Hydrogen in a spherical cavity: local-energy bounds

In atomic units, H = −½∇² − 1/r acts in the 3D continuum region r < 1, with ψ = 0 at r = 1. Bound E, the second level with ℓ = 0, from both sides. Levels are counted within that sector.

Bounds, including intermediate ones, are rounded outwards (lower ones down, upper ones up). Gaps and shortfalls come from the printed numbers.

Removing the wall at r = 1 lowers every level, to the Coulomb level n = 2, so E ≥ −1²/(2·2²) = −0.1250. A share 0.16 of the kinetic energy holds −1/r above its level n = 1, −0.5/0.16. The other 0.84 sees the empty cavity, whose second level exceeds 19.73, so E ≥ 0.84·19.73 − 0.5/0.16 ≥ 13.44. The tangent 1/r ≤ (3/32)/r² + 8/3 turns the empty cavity's Bessel order 1/2 into 1/4. That function's second positive zero exceeds 5.906, so E ≥ 5.906²/2 − 8/3 ≥ 14.77.

Put r = x and write the radial function as f(x). On 0 < x < 1,
  Hf = [−x f″ − 2f′ − 2f]/(2x).
The boundary condition is f(1) = 0. Any such f with one simple node and a bounded local energy e = Hf/f is the second eigenfunction of H − e, with eigenvalue 0, so E lies between the extremes of e. The node is put at x = 10/21. For e to stay finite, f needs f′(0) = −f(0) (the cusp), f″(1) = −2f′(1) and f″(10/21) = −(21/5)f′(10/21).

The simplest choice is f = 1185000 − 1185000x − 8559800x² + 16101215x³ − 8675667x⁴ + 1134252x⁵ = (1 − x)(10 − 21x)(118500 + 248850x − 333395x² + 54012x³). Then e = (2686440 − 476785x − 54012x²)/(118500 + 248850x − 333395x² + 54012x³), which is least near x = 0.48 and greatest at x = 1, so 14.63 ≤ E ≤ 24.51.

Degree 6 allows:
  f = (1 − x)(10 − 21x)(500 + 1050x − 895x² − 852x³ + 560x⁴) = 5000 − 5000x − 31000x² + 41275x³ + 13217x⁴ − 35252x⁵ + 11760x⁶,
  f′ = −5000 − 62000x + 123825x² + 52868x³ − 176260x⁴ + 70560x⁵,
  f″ = −62000 + 247650x + 158604x² − 705040x³ + 352800x⁴,
  2x·Hf = 196000x − 433300x² − 346890x³ + 1031126x⁴ − 423416x⁵ − 23520x⁶,
  e = (9800 + 8715x − 10908x² − 560x³)/(500 + 1050x − 895x² − 852x³ + 560x⁴).
Expand both polynomials in x^j(1 − x)^(4 − j):
j | numerator | denominator | ratio
0 | 9800 | 500 | 19.60
1 | 47915 | 3050 | 15.71
2 | 74037 | 5255 | 14.09
3 | 42969 | 2508 | 17.13
4 | 7047 | 363 | 19.41
The denominators are positive, so f has no other zero and e is a weighted mean of the ratios. Rows 2 and 0, rounded outwards, prove 14.08 ≤ E ≤ 19.60. Subdivision sharpens that to 15.55 ≤ E ≤ 19.60, with e least near x = 0.47.

Degree 10 does better:
  f = (1 − x)(10 − 21x)(4200 + 8820x − 3222x² − 13117x³ − 429x⁴ + 8735x⁵ + 1436x⁶ − 4784x⁷ + 1386x⁸) = 42000 − 42000x − 217440x² + 153932x³ + 334675x⁴ − 174808x⁵ − 265434x⁶ + 91079x⁷ + 192320x⁸ − 143430x⁹ + 29106x¹⁰,
  f′ = −42000 − 434880x + 461796x² + 1338700x³ − 874040x⁴ − 1592604x⁵ + 637553x⁶ + 1538560x⁷ − 1290870x⁸ + 291060x⁹,
  f″ = −434880 + 923592x + 4016100x² − 3496160x³ − 7963020x⁴ + 3825318x⁵ + 10769920x⁶ − 10326960x⁷ + 2619540x⁸,
  2x·Hf = 1388640x − 1412304x² − 7001364x³ + 4574890x⁴ + 11497844x⁵ − 4569556x⁶ − 14029198x⁷ + 12524060x⁸ − 2914800x⁹ − 58212x¹⁰,
  e = (69432 + 144624x − 47541x² − 222343x³ − 14535x⁴ + 193384x⁵ − 71446x⁶ − 1386x⁷)/(4200 + 8820x − 3222x² − 13117x³ − 429x⁴ + 8735x⁵ + 1436x⁶ − 4784x⁷ + 1386x⁸).
Expand both polynomials in x^j(1 − x)^(8 − j):
j | numerator | denominator | ratio
0 | 69432 | 4200 | 16.531
1 | 700080 | 42420 | 16.504
2 | 2908923 | 176118 | 16.517
3 | 6417707 | 387971 | 16.542
4 | 8082715 | 488356 | 16.551
5 | 5911026 | 355309 | 16.636
6 | 2466151 | 148387 | 16.620
7 | 548597 | 33000 | 16.624
8 | 50189 | 3025 | 16.591
Rows 1 and 5, rounded outwards, prove 16.503 ≤ E ≤ 16.637. Subdivision sharpens that to 16.517 ≤ E ≤ 16.616, with e least near x = 0.11.

The next level in the sector is Δ ≈ 24.3 higher. Polynomials that share a numerical solution's node, near x = 0.4757, are fitted to flatten e about its energy. Checked exactly, they give:
degree | lower | upper | gap/Δ | seconds
7 | 16.27 | 16.80 | 0.022 | 0.01
9 | 16.559 | 16.580 | 8.6e-4 | 0.01
11 | 16.57007 | 16.57042 | 1.4e-5 | 0.02
13 | 16.5702538 | 16.5702583 | 1.9e-7 | 0.03

At E ≈ 16.57 the eigenfunction's series begins 1 − x − 5.19x² + 3.63x³ + 8.24x⁴ − 4.56x⁵, and f/42000 begins 1 − x − 5.18x² + 3.67x³ + 7.97x⁴ − 4.16x⁵. The printed f of degree 10 has ⟨r⟩ ≈ 0.5030, against 0.5033 for the eigenfunction (both uncertified). Its bounds are 0.0041 Δ apart, while its mean energy is only 1.3e-6 Δ below E (from unrounded values). With the node held at 10/21, the fit of degree 13 gives only 16.51 ≤ E ≤ 16.62, a gap of 0.0045 Δ. The comparison bounds fall short of the best upper bound by 0.69 Δ (free atom), 0.13 Δ (shared kinetic energy) and 0.074 Δ (inverse-square tangent).

Local-energy bounds on the same level with ∂ψ/∂r = −σψ at r = 1:
σ | lower | upper
0 | 7.156 | 7.157
1 | 8.223 | 8.224
10 | 13.422 | 13.423
∞ (ψ = 0) | 16.570 | 16.571